Anharmonic zero-point energy of HSeF

In dimensionless normal coordinates q ∈ ℝ³, without rotational and Coriolis terms, model HSeF by H = Σωᵢ(pᵢ² + qᵢ²)/2 + V₃ + V₄ + 0.6Σqᵢ⁶, with pᵢ = −i∂ᵢ. In cm⁻¹, ω₁ = 2374 (Se–H stretch), ω₂ = 858 (bend) and ω₃ = 652 (Se–F stretch), and

V₃ = −241q₁³ + 166q₁q₂² − 65q₁q₂q₃ − 18q₂³ − 26q₂²q₃ − 33q₃³,
V₄ = 31q₁⁴ − 87q₁²q₂² + 25q₁²q₂q₃ − 2.3q₁²q₃² + 7q₂⁴ + 2.2q₂²q₃² + 2.4q₃⁴.

These are the leading terms, rounded, of a fit to B3LYP/def2-TZVPP gradients, and the sextic wall is added by hand. Bound the lowest eigenvalue E. All claims are about this model, not about experiment.

Bounds, including any figure marked "at least", are rounded outwards (lower ones down, upper ones up), and the threshold for t is rounded up. Widths and percentages come from the printed numbers.

The wall is needed. Without it, the potential along q = t(1, 1, 0) is 1616t² − 93t³ − 49t⁴, negative beyond t = 4.88, so a wave packet moved out there has arbitrarily low energy.

The harmonic ground state has energy 1942, plus ¾(31 + 7 + 2.4) + ¼(−87 − 2.3 + 2.2) = 8.525 from V₄ and 3.375 from the wall. So E ≤ 1953.9. At second order, V₃'s mean slopes lower this by 278.5²/4748 + 27²/1716 + 62.5²/1304 = 19.76, and its three-quantum states by 8.52 (6.12 from q₁³). The result, 1925.62, is no bound.

For polynomials Wᵢ(q), ‖(∂ᵢ + Wᵢ)ψ‖² ≥ 0 says that pᵢ² ≥ ∂ᵢWᵢ − Wᵢ². So E ≥ L if the potential plus Σωᵢ(∂ᵢWᵢ − Wᵢ²)/2 − L is a sum of squares. A semidefinite program finds W and a Gram matrix of size 20, which are then made exact and checked. The slack is the distance from L to the best upper bound, 1926.84, relative to the 27.1 by which the harmonic state lies above that.

terms in Wᵢ | coefficients | L | slack | time
linear | 12 | 1267.6 | 2430% | 100 ms
linear, and qᵢ², qᵢ³ | 18 | 1747.2 | 663% | 100 ms
any quadratic (without qᵢ³) | 30 | 1449.1 | 1760% | 100 ms
cubic in qᵢ and one other mode | 48 | 1907.2 | 72% | 200 ms
any cubic | 60 | 1923.3 | 13% | 200 ms

Ritz's method gives E ≤ 1934.65 with up to 2 quanta (10 states), 1926.92 with up to 4 quanta (35 states), 1926.85 with up to 6 quanta (84 states) and 1926.84 with up to 14 quanta (680 states).

The last certificate's largest terms are

W₁ ≈ 0.996q₁ − 0.099q₁² − 0.083 + 0.034q₂² − 0.02q₁q₂²
W₂ ≈ 0.991q₂ + 0.097q₁q₂ − 0.044q₁²q₂ − 0.023 − 0.023q₁q₃
W₃ ≈ 1.003q₃ − 0.064 − 0.049q₃² − 0.018q₁q₂ − 0.011q₂²

To first order, −241q₁³ calls for 3·(−241)/7122 = −0.10 as the coefficient of q₁² in W₁; the optimum has −0.099. The dual program is a relaxation: it minimizes the energy over moments of q that obey just these inequalities. The next table gives the fall in L when one Wᵢ alone is kept linear, and uncertified moments for linear W / cubic W / the best Ritz state.

mode | loss | ⟨q⟩ | ⟨q²⟩ | ⟨q⁴⟩
1 (2374) | 320 | −0.035 / 0.118 / 0.115 | 0.751 / 0.534 / 0.529 | 15.81 / 0.77 / 0.86
2 (858) | 16 | −0.035 / 0.032 / 0.031 | 1.137 / 0.510 / 0.508 | 29.94 / 0.80 / 0.77
3 (652) | 22 | 0.056 / 0.094 / 0.092 | 0.758 / 0.510 / 0.507 | 7.02 / 0.78 / 0.77

Of the first row's slack, the second row (one-mode terms) removes 73%, and the fourth (those and pairs of modes) 97%. For this model of HSeF, 1923.3 ≤ E ≤ 1926.84, a width of 0.18% of E. The harmonic value 1942 is too high by at least 15, and the second-order one is not excluded. With the wall raised from 0.6, the same methods give [1928.4, 1934.2] (width 5.8) at 1.8 and [1943, 1957] (width 14) at 6.

Gaps and ratios use the printed bounds unless stated. Intermediate decimals and uncertified values are each rounded from full precision. The final lower bound is the row 'any cubic', and needs its whole certificate, not just the terms printed.